Low levels of a sum of two powers, bounded by tangent power laws

In the continuum in three dimensions, H = −∇² + V(r) (ħ = 1, mass ½), with V(r) = √r − 1/√r. A level (n,ℓ) has n radial nodes and angular momentum ℓ. Bound (0,0), (0,1), (1,0), (1,1), (0,3), (2,0), (1,2), (1,3) and (3,0), with errors relative to each level's kinetic energy.

Bounds are rounded outwards (lower ones down, upper ones up). Errors and gaps come from the printed numbers.

Here V′ = 0.5(1/r + 1)/√r is positive, and V″ = −0.25(3 + r)/r^(5/2). If V is a convex function of h(r), each tangent c + a h lies below V and bounds every level from below, by min–max. Concavity gives upper bounds. Any contact radius t is valid. The tables round the best t, and give the tangent's a and c, the level in the potential a h, and the bound that results. Errors are measured from the middle of the node count's intervals, in the last table.

For h = −1/r, rV″ + 2V′ = 0.25(1/r + 3)/√r is positive, so V is convex in h. Then a = 0.5√t (1 + t) and c = 1.5√t − 0.5/√t. The Coulomb levels give E ≥ c − 0.25a²/N², with N = n + ℓ + 1. This is best where t³V′ = 0.5t^(3/2) (1 + t) equals 2N².
level | N | t | a | c | level of a h | lower | error
(0,0) | 1 | 1.4 | 1.4199 | 1.3522 | −0.5040 | 0.848 | 41%
(0,1) | 2 | 2.7 | 3.03986 | 2.16046 | −0.57755 | 1.582 | 23%
(1,0) | 2 | 2.7 | 3.03986 | 2.16046 | −0.57755 | 1.582 | 65%
(1,1) | 3 | 3.8 | 4.6785 | 2.6675 | −0.6080 | 2.059 | 47%
(0,3) | 4 | 4.9 | 6.530 | 3.0945 | −0.6663 | 2.428 | 13%
(2,0) | 3 | 3.8 | 4.6785 | 2.6675 | −0.6080 | 2.059 | 73%
(1,2) | 4 | 4.9 | 6.530 | 3.0945 | −0.6663 | 2.428 | 37%
(1,3) | 5 | 5.9 | 8.380 | 3.4376 | −0.7022 | 2.735 | 30%
(3,0) | 4 | 4.9 | 6.530 | 3.0945 | −0.6663 | 2.428 | 78%

For h = r², rV″ − V′ = −0.25(5/r + 3)/√r is negative, so V is concave in h. Then a = 0.25(1 + t)/t^(5/2) and c = 0.25(3t − 5)/√t. The oscillator gives E ≤ c + M√a, with M = 4n + 2ℓ + 3. This is best where t³V′ = 0.5t^(3/2) (1 + t) equals 0.5M².
level | M | t | a | c | level of a h | upper | error
(0,0) | 3 | 2.1 | 0.12127 | 0.2243 | 1.0447 | 1.269 | 38%
(0,1) | 5 | 3.3 | 0.0543405 | 0.6743 | 1.1656 | 1.840 | 21%
(1,0) | 7 | 4.4 | 0.033243 | 0.9773 | 1.2763 | 2.254 | 42%
(1,1) | 9 | 5.4 | 0.023612 | 1.2049 | 1.3830 | 2.588 | 32%
(0,3) | 9 | 5.4 | 0.023612 | 1.2049 | 1.3830 | 2.588 | 11%
(2,0) | 11 | 6.4 | 0.017853 | 1.4033 | 1.4698 | 2.874 | 42%
(1,2) | 11 | 6.4 | 0.017853 | 1.4033 | 1.4698 | 2.874 | 26%
(1,3) | 13 | 7.4 | 0.014097 | 1.5807 | 1.5435 | 3.125 | 22%
(3,0) | 15 | 8.3 | 0.011715 | 1.7268 | 1.6235 | 3.351 | 41%

For h = −1/√r, rV″ + 3V′/2 = 0.5/√r is positive, so V is convex in h. Then a = 1 + t and c = 2√t. By scaling, E ≥ c + ε a^(4/3), where ε is a node-count bound for −∇² − 1/√r.
level | ε | t | a | c | level of a h | lower | error
(0,0) | −0.43805 | 1.56 | 2.5600 | 2.4980 | −1.5341 | 0.963 | 19%
(0,1) | −0.28662 | 2.8 | 3.8000 | 3.3466 | −1.6996 | 1.647 | 12%
(1,0) | −0.26321 | 3.1 | 4.1000 | 3.5214 | −1.7272 | 1.794 | 31%
(1,1) | −0.20981 | 4.2 | 5.2000 | 4.0988 | −1.8902 | 2.208 | 25%
(0,3) | −0.18401 | 5 | 6.0000 | 4.4721 | −2.0062 | 2.465 | 7.4%
(2,0) | −0.19756 | 4.6 | 5.6000 | 4.2895 | −1.9646 | 2.324 | 36%
(1,2) | −0.17682 | 5.3 | 6.3000 | 4.6043 | −2.0574 | 2.546 | 20%
(1,3) | −0.15424 | 6.3 | 7.3000 | 5.0200 | −2.1842 | 2.835 | 17%
(3,0) | −0.16171 | 5.9 | 6.9000 | 4.8580 | −2.1242 | 2.733 | 39%

For h = √r, rV″ + V′/2 = −0.5/r^(3/2) is negative, so V is concave in h. Then a = 1/t + 1 and c = −2/√t. By scaling, E ≤ c + ε a^(4/5), where ε is a node-count bound for −∇² + √r.
level | ε | t | a | c | level of a h | upper | error
(0,0) | 1.8334 | 1.8 | 1.5556 | −1.4907 | 2.6108 | 1.121 | 10%
(0,1) | 2.3005 | 3 | 1.3333 | −1.1547 | 2.8958 | 1.742 | 4.0%
(1,0) | 2.5507 | 3.8 | 1.2632 | −1.0260 | 3.0749 | 2.049 | 9.5%
(1,1) | 2.8544 | 4.8 | 1.20833 | −0.9129 | 3.3210 | 2.409 | 5.4%
(0,3) | 2.9545 | 5.2 | 1.19231 | −0.87706 | 3.40091 | 2.5239 | 1.3%
(2,0) | 3.0512 | 5.6 | 1.17857 | −0.8452 | 3.4798 | 2.635 | 8.0%
(1,2) | 3.1204 | 5.9 | 1.1695 | −0.8234 | 3.5368 | 2.714 | 3.5%
(1,3) | 3.3576 | 6.8 | 1.14706 | −0.7670 | 3.7471 | 2.981 | 2.5%
(3,0) | 3.4522 | 7.2 | 1.13889 | −0.7454 | 3.8307 | 3.086 | 6.9%

A validated node count gives the true levels. They are shown with the gap between the best bounds above, the uncertified kinetic energy and mean radius, and the local power 1 + rV″/V′ there:
level | E between | envelope gap | ⟨T⟩ | ⟨r⟩ | power
(0,0) | 1.0651 and 1.0652 | 30% | 0.535 | 1.90 | 0.16
(0,1) | 1.7189 and 1.7190 | 16% | 0.583 | 3.12 | 0.26
(1,0) | 1.9890 and 1.9891 | 41% | 0.628 | 4.00 | 0.30
(1,1) | 2.3725 and 2.3726 | 30% | 0.671 | 5.07 | 0.34
(0,3) | 2.51519 and 2.51520 | 8.6% | 0.682 | 5.30 | 0.34
(2,0) | 2.5785 and 2.5786 | 44% | 0.708 | 5.90 | 0.36
(1,2) | 2.6890 and 2.6891 | 24% | 0.713 | 6.09 | 0.36
(1,3) | 2.9621 and 2.9622 | 19% | 0.753 | 7.08 | 0.38
(3,0) | 3.0326 and 3.0327 | 45% | 0.777 | 7.67 | 0.38

Of the eight steps between these levels in order of energy, the envelopes prove (0,0) < (0,1), (0,1) < (1,0), (1,0) < (1,1), (1,1) < (0,3) and (1,2) < (1,3). Convexity in −1/r itself (Baumgartner–Grosse–Martin) puts (1,0) above (0,1), (2,0) above (1,1) and (1,2) above (0,3), in fact by 0.27, 0.21 and 0.17. Concavity in r² puts (1,1) below (0,3) and (2,0) below (1,2), in fact by 0.14 and 0.11.